One electron on the bare nuclei of C₃H₇ClO (SMILES COCCCl)

The 12 nuclei of C₃H₇ClO are fixed by this idealized Z-matrix, in bohr and degrees:
C1
O2 C1 2.7
C3 O2 2.7 C1 112
C4 C3 2.9 O2 110 C1 175
Cl5 C4 3.35 C3 111 O2 −75
H6 C1 2.05 O2 110 C3 −60
H7 C1 2.05 O2 108 C3 180
H8 C1 2.05 O2 110 C3 60
H9 C3 2.05 O2 110 C1 55
H10 C3 2.05 O2 108 C1 −65
H11 C4 2.05 C3 111 O2 165
H12 C4 2.05 C3 111 O2 45
One nonrelativistic electron in ℝ³ has H = −½Δ − Σ Zᵢ/rᵢ in atomic units. We enclose the deepest levels of this ion, C₃H₇ClO⁴⁹⁺.

Bounds are rounded outwards (lower ones down, upper ones up). Percentages come from the printed numbers.

Near a nucleus Z, the other 11 attract by Φ + U₁ + U₂ + …, where the multipole Uₗ has the angular mean square (Mₗrˡ)²/(2l+1), so M₁ is the field. Its 1s level should be near e = −Z²/2 − Φ. Distances are shown rounded, but all sums use them unrounded.
Cl5: Φ = 6/8.41 + 8/6.11 + 6/5.16 + 6/3.35 + 1/8.43 + 1/9.53 + 1/9.67 + 1/5.27 + 1/6.95 + 2×1/4.43 ≈ 6.089, so e ≈ −150.589. The fields, 0.53 from C4, 0.23 from C3, 0.21 from O2, 0.085 from C1 and 7 more, combine to M₁ = 1.13; M₂ = 0.224 and M₃ = 0.052.

Cutting space into disjoint balls and their exterior, with Neumann conditions, lowers every level. For a nucleus alone in a ball of radius d, the slopes of hydrogen's regular s and p solutions at Zd give floors, in units of Z²: Cl (d = 0.9) has its first two levels above −0.501×289 and −0.126×289; O (d = 0.6) has no level under −0.509×64; C (d = 0.7) has no level under −0.522×36; H (d = 0.6) has no level under −2.557. In O2's ball the others attract by at most Σ Z/(distance − 0.6) ≈ 2×6/2.1 + 6/3.99 + 17/5.51 + 3×1/3.31 + 2×1/3.26 + 1/5.74 + 1/4.30, which rounds up to 12.3. The exterior's potential is harmonic, so it is lowest on some ball's surface. For each ball, here are that attraction, the floors under its first two levels, and the floor under the potential on its surface.
ball | others | first | second | surface
C1 | 11.8 | −30.6 | – | −20.4
O2 | 12.3 | −44.9 | – | −25.7
C3 | 14.9 | −33.7 | – | −23.5
C4 | 14.7 | −33.5 | – | −23.3
Cl5 | 7.6 | −152.4 | −44.1 | −26.5
H9 (the worst H) | 14.8 | −17.4 | – | −16.5
So at most one level lies under ρ = −44.9, set by O2's first level, and the ground energy is at least −152.4, against −1250 for the united atom. The balls tried give no ρ a full hartree above the 1s levels of C and O, so those aren't enclosed.

With that count, Temple's lower bound lies about σ²/(−44.9 − e) under the energy of a trial function with variance σ². A plain 1s has σ² ≈ M₁²/Z² + 9M₂²/2Z⁴ + 45M₃²/Z⁶. The factor 1 + Σ Uₗ(1/(lZ²) + r/((l+1)Z)), over l ≤ L, cancels those multipoles and gains about 9M₁²/4Z⁴ + 15M₂²/2Z⁶ + 525M₃²/8Z⁸.
Cl5: σ² ≈ 1.13²/289 + 0.224²/18560 + 0.052²/536390 ≈ 0.0044, and with every remainder bounded it is at most 0.0045, costing 0.0045/106 = 4.2×10⁻⁵. Polarizing gains 3.4×10⁻⁵ + 1.6×10⁻⁸ + 2.5×10⁻¹¹, and leaves σ² ≤ 3.0×10⁻⁶, 1.5×10⁻⁸, 8.7×10⁻⁹ for L = 1, 2, 3.

Temple's and Ritz's bounds take 0.1 s of interval arithmetic. The table has the level's enclosure without polarization, its widths before rounding as L grows, and the best enclosure.
level | near | L=0 | widths at L=1, 2, 3 | best | width/Φ
1 | Cl5 | [−150.589136, −150.589092] | 3×10⁻⁸, 1×10⁻¹⁰, 8×10⁻¹¹ | [−150.589127659, −150.589127658] | 2×10⁻⁸%

To more digits Cl5's e is in [−150.5890930, −150.5890929], so level 1 lies between 3.46×10⁻⁵ and 3.48×10⁻⁵ below it. The balls' −152.4 was 1.2% too low.